Bounds on the magnetization curve of the spin-1/2 Heisenberg antiferromagnet on the bilayer martini lattice, J = (1, 1, 1, 1)

Spins 1/2 sit on the infinite bilayer martini lattice. Its 2D cell has eight sites (A1 to A6, B1, B2), and B1(0,−1) is B1 shifted by (0,−1) cells. Each cell's 16 bonds form four symmetry classes:
class 1, J₁ = 1: A1–A2, A1–A4, A2–A4, A3–A5, A3–A6, A5–A6 (in a layer, making triangles)
class 2, J₂ = 1: A1–B1(0,−1), A2–B1(−1,0), A3–B2(−1,0), A4–B1, A5–B2, A6–B2(0,−1) (in a layer, making three-arm stars)
class 3, J₃ = 1: A1–A6, A2–A3, A4–A5 (rungs, making dimers)
class 4, J₄ = 1: B1–B2 (rungs, making dimers)
H = Σ J Sᵢ·Sⱼ − h Σ Sᶻᵢ counts each bond once, with ħ = 1. Bound the ground-state energy per site e at every h ≥ 0, and the field h* at which all spins become polarized.

Decimal bounds and ranges are rounded outwards (lower ends down, upper ends up). Gaps and the trial energy's size come from the rounded bounds.

Let c₁, c₂, c₃, c₄ be the mean of ⟨S·S⟩ over each class, and m that of ⟨Sᶻ⟩, which by site letter is m = (3/4)m(A) + (1/4)m(B). Then e = (3/4)c₁ + (3/4)c₂ + (3/8)c₃ + (1/8)c₄ − hm. A piece with total spin T has Tᶻ ≤ T, so any rising line under its levels, plotted against T, is an operator inequality in Tᶻ. Averaged over the piece's symmetry copies, it holds for these means in any state. S₁, S₂, … are a piece's spins as listed, and a sum of spins shares its letter with its quantum number.

The bond A1–A2 has levels −3/4, 1/4 at T = 0, 1, so c₁ ≥ max[−3/4, 2m(A) − 3/4].
The bond A1–B1(0,−1) likewise gives c₂ ≥ max[−3/4, m(A) + m(B) − 3/4].
The bond A1–A6 likewise gives c₃ ≥ max[−3/4, 2m(A) − 3/4].
The bond B1–B2 likewise gives c₄ ≥ max[−3/4, 2m(B) − 3/4].
(a) On the triangle {A1, A2, A4}, T = S₁+S₂+S₃ gives S₁·S₂ + S₁·S₃ + S₂·S₃ = (1/2)T(T+1) − 9/8. Its lowest level for each T is −3/4, 3/4 at T = 1/2, 3/2, and Tᶻ averages to 3m(A). So
  3c₁ ≥ max[−3/4, (9/2)m(A) − 3/2].
(b) On the three-arm star {B1, A4, A1(0,1), A2(1,0)}, K = S₂+S₃+S₄ and T = S₁+K give S₁·K = (1/2)T(T+1) − (1/2)K(K+1) − 3/8. Its lowest level for each T is −3/4, −5/4, 3/4 at T = 0, 1, 2, and Tᶻ averages to 3m(A) + m(B). So
  3c₂ ≥ max[−5/4, 6m(A) + 2m(B) − 13/4].
(c) On the square {A1, B2(0,−1), A6, B1(0,−1)} (opposite corners first), K = S₁+S₂, L = S₃+S₄ and T = K+L give K·L = (1/2)T(T+1) − (1/2)L(L+1) − (1/2)K(K+1). Its lowest level for each T is −2, −1, 1 at T = 0, 1, 2, and Tᶻ averages to 2m(A) + 2m(B). So
  2c₂ + c₃ + c₄ ≥ max[−2, 2m(A) + 2m(B) − 2, 4m(A) + 4m(B) − 3].
(d) On the 5-site piece {A1, A6, B1(0,−1), A2, A4}, K = S₄+S₅, L = S₂+S₃+K and T = S₁+L give 2S₁·L + S₄·S₅ = T(T+1) − L(L+1) + (1/2)K(K+1) − 3/2. Its lowest level for each T is −11/4, −11/4, 9/4 at T = 1/2, 3/2, 5/2, and Tᶻ averages to 4m(A) + m(B). So
  5c₁ + 2c₂ + 2c₃ ≥ max[−11/4, 20m(A) + 5m(B) − 41/4].

Minimizing e under these, with c₁ ≤ 1/4, c₂ ≤ 1/4, c₃ ≤ 1/4, c₄ ≤ 1/4, |m(A)| ≤ 1/2 and |m(B)| ≤ 1/2, gives a broken line:
h | optimal c₁, c₂, c₃, c₄ | optimal m(A), m(B) | e ≥
0 to 1/5 | −13/60, −5/12, −5/12, −3/4 | 1/6, −1/6 | −29/40 − (1/12)h
1/5 to 1 | −21/92, −5/12, −107/276, −3/4 | 25/138, −1/6 | −133/184 − (13/138)h
1 to 43/15 | −21/92, −5/12, −107/276, −31/276 | 25/138, 7/46 | −355/552 − (4/23)h
43/15 to 3 | −1/4, −1/3, −5/12, −1/12 | 1/6, 1/4 | −29/48 − (3/16)h
3 to 13/4 | −1/4, −1/4, −5/12, −1/12 | 1/6, 1/3 | −13/24 − (5/24)h
13/4 to 15/4 | 1/16, −1/4, 0, −1/2 | 3/8, 1/8 | −13/64 − (5/16)h
above 15/4 | 1/4, 1/4, 1/4, 1/4 | 1/2, 1/2 | 1/2 − (1/2)h
As e is concave in h, and its slope is at least −1/2, only the corners need proof, each by a positive combination of the inequalities. For example:
  h = 0: e = (1/20)c₄ + (3/10)c₂ + (3/40)(2c₂ + c₃ + c₄) + (3/20)(5c₁ + 2c₂ + 2c₃) ≥ −3/80 − 1/8 − 3/20 − 33/80 = −29/40
  h = 43/15: e = (7/15)(c₂ − m(A) − m(B)) + (13/60)(c₃ − 2m(A)) + (1/3)(2c₁ − 3m(A)) + (1/8)(2c₂ + c₃ + c₄ − 2m(A) − 2m(B)) + (1/60)(5c₁ + 2c₂ + 2c₃) ≥ −7/20 − 13/80 − 1/3 − 1/4 − 11/240 = −137/120
  h = 15/4: e = (9/16)(c₂ − m(A) − m(B)) + (3/8)(c₃ − 2m(A)) + (1/8)(c₄ − 2m(B)) + (3/8)(2c₁ − 3m(A)) + (1/16)(3c₂ − 6m(A) − 2m(B)) ≥ −27/64 − 9/32 − 3/32 − 3/8 − 13/64 = −11/8

Trial states give upper bounds. In the cone state the spins have azimuth 0° at A1, 120° at A2, 300° at A3, 240° at A4, 60° at A5, 180° at A6, 60° at B1, 240° at B2, advancing by 120° and 240° per cell along the axes, and one polar angle θ. So e ≤ −(13/32) sin²θ + (1/2) cos²θ − (1/2)h cos θ, which is least at cos θ = (8/29)h, up to 1.
State 1 has all spins up: c₁ = 1/4, c₂ = 1/4, c₃ = 1/4, c₄ = 1/4 and m = 1/2, so e ≤ 1/2 − (1/2)h.

The pieces are added one at a time below. Gaps are relative to 0.406, the size of the trial energy at h = 0. The last column is what the inequalities allow once e is at most the trial energy, before that is rounded.
h | e ≥ from bonds | with (a) | with (b) | with (c) | with (d) | e ≤ | gap | m over its saturated value
0 | −1.500 | −1.125 | −0.875 | −0.834 | −0.725 | −0.406 (cone) | 79% | ≤ 0.50
1 | −1.500 | −1.125 | −0.875 | −0.834 | −0.818 | −0.475 (cone) | 84% | ≤ 0.66
2 | −1.500 | −1.167 | −1.042 | −1.000 | −0.991 | −0.682 (cone) | 76% | ≤ 0.80
3 | −1.500 | −1.250 | −1.209 | −1.167 | −1.167 | −1.026 (cone) | 35% | 0.20 to 0.93

Above h = 15/4 the lower bound equals the polarized state's energy, so h* ≤ 15/4. The cone is lower than that state up to h = 29/8. So 3.625 ≤ h* ≤ 3.750.